Two equal rooms joined by two doors

The hard box 0 < x < 20, 0 < y < 8 has a thin hard wall at x = 10, open for 0 < y < 2 and 5 < y < 8. Bound the lowest levels of the continuum −∇².

Bounds, including those on the lowest level's shift, are rounded outwards (lower ones down, upper ones up). Gaps and the shift come from the printed numbers.

Without the wall, the first levels are 29π²/1600 = 0.1789 and 41π²/1600 = 0.2529086. With the doors shut, the first is 41π²/1600 = 0.2529086. At energy E, the mode sin qy with q = mπ/8 has κ = √(q² − E), and with unit value at the wall and zero at both ends, its slope drops there by D = 2κ coth 10κ.

Weinstein's method lowers the levels by relaxing ψ = 0 on the wall to the single condition ∫gψ dy = 0. Take g = 3 on (2, 2.25), 2 on (2.25, 4.75) and 6 on (4.75, 5), so that G = ∫g sin qy dy = [3 cos(2q) − cos(9q/4) + 4 cos(19q/4) − 6 cos(5q)]/q. At E = 0.245:

m | κ | D | G | G²/D ≤
1 | 0.30131i | −4.664 | 6.6766 | −9.557
2 | 0.6098 | 1.220 | 1.416 | 1.644
3 | 1.06907 | 2.1381 | −3.1327 | 4.590
4 | 1.491 | 2.982 | −0.347 | 0.041
5 | 1.900 | 3.800 | −0.137 | 0.005
6 | 2.3036 | 4.607 | −1.705 | 0.632
7 | 2.704 | 5.408 | 0.858 | 0.137
8 | 3.1024 | 6.205 | 1.739 | 0.488
9 | 3.4995 | 6.999 | −0.555 | 0.045
10 | 3.8957 | 7.791 | 0.130 | 0.003

The later terms add at most 1.226, for a total of at most −0.746. A negative total means that the constraint removes the one level below E, so λ₁ ≥ 0.245. From above, let ψ solve −∇²ψ = Eψ in each room. Across the doors it is piecewise linear, with 0 at the ends and 2 at 1, 3 at 1.5, 6 at 5.5 and 6 at 6.5. Its transform is F = [8 sin(3q/2) − 6 sin(2q) − 12 sin(5q) + 12 sin(11q/2) + 4 sin(13q/2)]/q². At E = 0.247:

m | κ | D | F | F²D ≤
1 | 0.3046103i | −6.3606 | 8.5290 | −462.6
2 | 0.6082 | 1.216 | −7.953 | 77.0
3 | 1.068 | 2.136 | 10.419 | 231.9
4 | 1.490 | 2.980 | −0.278 | 0.3
5 | 1.8996 | 3.799 | −0.154 | 0.1
6 | 2.303 | 4.606 | 3.161 | 46.1
7 | 2.7036 | 5.407 | −1.344 | 9.8
8 | 3.102 | 6.204 | −1.621 | 16.4
9 | 3.499 | 6.998 | 0.283 | 0.6
10 | 3.8954 | 7.791 | −0.741 | 4.3

The later terms add at most 49.4, for a total of at most −26.7. This has the sign of ∫|∇ψ|² − Eψ², so λ₁ ≤ 0.247. With several functions of each kind the sums become matrices, whose negative eigenvalues count the levels. The first row below starts afresh, with a constant g on each piece of wall and a single hat function in each door, and later rows subdivide these, most finely near the wall's tips. Levels that the first row already fixes to within 0.05% are left out.

functions g, ψ | λ₁ | λ₃ | λ₅ | λ₁'s gap/shift | time
1, 2 | 0.2442 to 0.2484 | 0.504 to 0.528 | 0.652 to 0.700 | 60% | 0.1 s
6, 6 | 0.24565 to 0.24630 | 0.5152 to 0.5183 | 0.6924 to 0.6948 | 9.3% | 0.1 s
12, 13 | 0.24584 to 0.24601 | 0.5161 to 0.5169 | 0.6931 to 0.6938 | 2.4% | 0.2 s
24, 28 | 0.245915 to 0.245930 | 0.5164 to 0.5165 | 0.6933 to 0.6935 | 0.21% | 0.4 s

The shift of λ₁ from the shut room is 0.006978 to 0.006994, and the table divides by the first. This shift is also the splitting from the lowest odd state, since that ignores the doors.